A strict-correlation bound on the ground state of two electrons hopping on 8 sites of a simple cubic lattice

A finite lattice model has two spin-polarized electrons, at most one per site. The sites are A (0,0,0), B (0,1,0), C (1,1,0), D (0,0,1), E (1,0,1), F (0,1,1), G (1,1,1), H (0,1,2). The screened pair energy 200 exp(−r/2)/r is rounded to w = 121, 70, 49, 37, 29 at squared distances r² = 1, 2, 3, 4, 5. A neutralizing background, −(1/4)Σ_j w_ij, gives the rounded site energies v = A −133, B −147, C −133, D −156, E −138, F −174, G −156, H −101. With n_i counting the particles on site i, the Hamiltonian is Ĥ = T + Σ v_i n_i + W, where W is the total repulsion and T hops with amplitude −t = −20 along the bonds AB, AD, BC, BF, CG, DE, DF, EG, FG, FH. E₀ is its lowest eigenvalue.

Bounds are rounded outwards (lower ones down, upper ones up). Gaps come from the printed numbers.

The pair energies are
    B   C   D   E   F   G   H
A 121  70 121  70  70  49  29
B     121  70  49 121  70  37
C          49  70  70 121  29
D             121 121  70  70
E                  70 121  49
F                     121 121
G                          70

Upper bounds. Without hopping, a best configuration (list of occupied sites) is DG, with repulsion 70 and site energy −312, so E₀ ≤ −242. A trial vector from diagonalizing 28 states gives E₀ ≤ −300.76, with ⟨n⟩ = A 0.30, B 0.10, C 0.30, D 0.51, E 0.04, F 0.22, G 0.51, H 0.01 (rounding makes them total 1.99). Gaps are relative to the 58.76 that hopping gains.

Lower bounds. For any potential u, Ĥ = (T + Σ (v_i + u_i) n_i) + (W − Σ u_i n_i). The first part describes free fermions, and is at least the sum of its lowest filled levels, which are rounded down here. The second is classical, and is at least its minimum over the 28 configurations.
1. Take u = 0. The filled levels sum to −210.72 − 167.58 = −378.30. The classical minimum is 29, at AH (tied with CH). So E₀ ≥ −349.30 (gap 83%).
2. Take u = −v, which leaves bare hopping. The filled levels sum to −54.65 − 20.00 = −74.65. The classical minimum is 70 − 312 = −242, at DG (tied with EF). So E₀ ≥ −316.65 (gap 27%).
3. Take the mean field of the trial occupations, Σ_{j≠i} w_ij ⟨n_j⟩, rounded and shifted: u = (17, 52, 17, 5, 65, 61, 5, 0). The filled levels sum to −181.57 − 160.08 = −341.65. The classical minimum is 49 − 117 = −68, at BE. So E₀ ≥ −409.65 (gap 185%).
4. Maximize over u, which is Kohn–Sham theory with the strictly correlated functional, and round: u = (12, 33, 12, 33, 12, 54, 33, 0). The filled levels sum to −175.16 − 142.03 = −317.19. The classical minimum is 70 − 66 = 4, at AF (tied with 9 others). So E₀ ≥ −313.19 (gap 21%).

Before u is rounded, mixtures of the free ground states and of the classical minima share one density, A 0.32, B 0.12, C 0.32, D 0.44, E 0.12, F 0.23, G 0.44, H 0.02 (uncertified; rounding makes them total 2.01). The determinant of the filled levels is itself a trial state, with energy at most −294.5. The gap of 12.43 has two sources: the trial vector lies 4.24 above step 4's sum of levels and 8.19 above its classical minimum. Eight of the vector's likeliest configurations are
configuration | repulsion W | Σu | W − Σu above its minimum | probability
DG | 70 | 66 | 0 | 0.243
AG | 49 | 45 | 0 | 0.170
CD | 49 | 45 | 0 | 0.170
AF | 70 | 66 | 0 | 0.064
CF | 70 | 66 | 0 | 0.064
DF | 121 | 87 | 30 | 0.048
FG | 121 | 87 | 30 | 0.048
BD | 70 | 66 | 0 | 0.043

Changing the hopping, with u optimized anew and each gap relative to that hopping's gain:
t | E₀ ≥, with u = 0 | E₀ ≥, best u | E₀ ≤ | gap
2 | −301.9 | −247.85 | −244.71 | 116%
8 | −312.4 | −269.00 | −260.80 | 44%
20 | −349.3 | −313.19 | −300.76 | 21%
80 | −568.0 | −536.74 | −520.04 | 6.0%
200 | −1014.7 | −984.50 | −966.61 | 2.5%